Lowest level of a quantum-well structure with 350 meV barriers

In this cross-section the outer rectangles reach to infinity. The inner columns are 3, 6 and 3 nm wide, and the inner rows, from the top, 4 and 6 nm high.

  1   [2]   3    4    5
 [6]  [7]   8   [9]  10
 11  [12] [13] [14]  15
 16   17   18  [19]  20

Brackets mark the well material, with V = 0 and effective mass m = 0.067. Elsewhere V = 350 meV and m = 0.1. Bound the lowest level E of −∇·c∇ + V in the plane, where c = (38.1/m) meV·nm², and its binding energy below the continuum of the quantum wells. Where is the coarse lower bound's slack?

Bounds, including those on the binding energy, are rounded outwards (lower ones down, upper ones up). Gaps and binding energies come from the printed bounds.

In meV and nm, c = 568.7 in the well and 381.0 outside. Motion along any one column or row costs at least that line's one-dimensional lowest level ε.

line | well widths | ε ≥
column 1, 6, 11, 16 | 4 nm | 110
column 2, 7, 12, 17 | unbounded | 0
column 3, 8, 13, 18 | 6 nm | 67.4
column 4, 9, 14, 19 | unbounded | 0
column 5, 10, 15, 20 | no well | 350
row 1, 2, 3, 4, 5 | 3 nm | 147.6
row 6, 7, 8, 9, 10 | unbounded and 3 nm | 0
row 11, 12, 13, 14, 15 | 12 nm | 24.5
row 16, 17, 18, 19, 20 | 3 nm | 147.6

The outermost lines put the continuum's edge between 110.016 and 110.017. With ε as the potential along the other axis, and the smaller c throughout, the adiabatic bound is E ≥ 55.2 by columns and 35.0 by rows. Hard walls around a 12×6 nm rectangle give E ≤ 568.7×5π²/144 ≤ 194.9, too high to show binding.

Hersch's method gives each shared border its own number p, and adds p∫ψ² over that border to the energy on one side and −p∫ψ² on the other, which changes nothing in total. Each rectangle then separates into intervals with these Robin coefficients at their ends (c∂ψ/∂n + pψ = 0), and E is at least the lowest rectangle's level. The table gives each interval's two coefficients and its ground state, with rounded constants and coordinates measured within the rectangle, and adds up the exact levels, each rounded down.

rectangle | x ends: ground state | y ends: ground state | level ≥
1 | (open, −140): exp(0.367x) | (−290, open): exp(−0.761y) | 350 − 51.5 − 220.8 = 77.7
2 | (140, 315): cos(0.458x − 0.49) | (−155, open): exp(−0.273y) | 119.1 − 42.3 = 76.8
3 | (−315, −285): cosh(0.828(6−x) − 1.5) | (−50, open): exp(−0.131y) | 350 − 261.5 − 6.6 = 81.9
4 | (285, 205): cos(0.563x − 0.93) | (−385, open): exp(−1.01y) | 350 + 120.7 − 389.1 = 81.6
5 | (−205, open): exp(−0.538x) | (−245, open): exp(−0.643y) | 350 − 110.4 − 157.6 = 82.0
6 | (open, −85): exp(0.149x) | (180, 290): cos(0.396y − 0.67) | −12.8 + 89.2 = 76.4
7 | (85, 165): cos(0.358x − 0.40) | (−65, 155): sin(0.0833(4−y) + 0.30) | 73.0 + 3.9 = 76.9
8 | (−165, −130): cosh(0.458(6−x) − 0.96) | (−270, 50): cosh(0.712(4−y) + 0.19) | 350 − 80.0 − 193.2 = 76.8
9 | (130, 320): cos(0.453x − 0.47) | (−165, 385): sinh(0.259(4−y) + 0.40) | 116.8 − 38.3 = 78.5
10 | (−320, open): exp(−0.840x) | (−70, 245): sinh(0.0454(4−y) + 0.071) | 350 − 268.8 − 0.8 = 80.4
11 | (open, −265): exp(0.696x) | (90, −180): cosh(0.474y + 0.55) | 350 − 184.4 − 85.5 = 80.1
12 | (265, −45): sin(0.256x + 0.50) | (355, 65): sin(0.263y + 0.40) | 37.3 + 39.4 = 76.7
13 | (45, 55): cos(0.164x − 0.45) | (300, 270): sin(0.329y + 0.56) | 15.2 + 61.7 = 76.9
14 | (−55, 330): sin(0.264(3−x) + 0.43) | (130, 165): cos(0.260y − 0.72) | 39.6 + 38.4 = 78.0
15 | (−330, open): exp(−0.866x) | (65, 70): cos(0.223y − 0.65) | 350 − 285.9 + 19.0 = 83.1
16 | (open, −305): exp(0.801x) | (open, −90): exp(0.236y) | 350 − 244.2 − 21.3 = 84.5
17 | (305, 10): sin(0.394x + 0.46) | (open, −355): exp(0.932y) | 350 + 58.9 − 330.8 = 78.1
18 | (−10, −105): cosh(0.295x − 0.089) | (open, −300): exp(0.787y) | 350 − 33.3 − 236.3 = 80.4
19 | (105, 315): cos(0.435x − 0.40) | (open, −130): exp(0.229y) | 107.7 − 29.8 = 77.9
20 | (−315, open): exp(−0.827x) | (open, −65): exp(0.171y) | 350 − 260.5 − 11.1 = 78.4

Hence E ≥ 76.4, set by rectangle 6. Subdividing tightens this. Each row below uses the optimal p on its grid for the lower bound, and Rayleigh–Ritz with piecewise biquadratic functions for the upper one. Those end in exponential tails.

parts per inner side | per open side | numbers p | lower | upper | gap/binding | time
1 | 1 | 31 | 77.31 | 87.73 | 36% | 7 ms
2 | 2 | 142 | 79.51 | 81.22 | 5.8% | 20 ms
4 | 4 | 604 | 80.38 | 80.79 | 1.4% | 60 ms
8 | 8 | 2488 | 80.64 | 80.75 | 0.38% | 0.3 s
16 | 17 | 10676 | 80.717 | 80.743 | 0.089% | 2.0 s

It binds by 29.273 to 29.300 meV (the table divides by the first), where the adiabatic bound allows 54.9 and the certificate 33.7.

With undivided rectangles, the best p makes all 20 levels equal, and their Lagrange multipliers act as probabilities. On the best trial state the 20 inequalities have a total slack of 80.743 − 77.31 ≈ 3.4. The shares, uncertified, are:

rectangle | multiplier | trial probability | slack
13 | 47.9% | 52.4% | 8.5%
12 | 14.1% | 13.7% | 13.6%
14 | 11.3% | 13.6% | 3.5%
7 | 6.6% | 4.5% | 8.9%
6 | 6.9% | 3.1% | 5.2%
8 | 2.5% | 3.0% | 18.9%
18 | 1.9% | 2.1% | 10.7%
19 | 2.8% | 2.0% | 5.3%
9 | 1.4% | 1.7% | 2.3%
11 | 1.3% | 1.2% | 18.2%
15 | 0.7% | 0.9% | <0.1%
2 | 1.3% | 0.6% | 0.8%
17 | 0.3% | 0.4% | 0.6%
1 | 0.5% | 0.3% | 1.7%
3 | 0.1% | 0.1% | 0.8%
16 | <0.1% | <0.1% | 0.7%
the other four together | 0.4% | 0.4% | 0.3%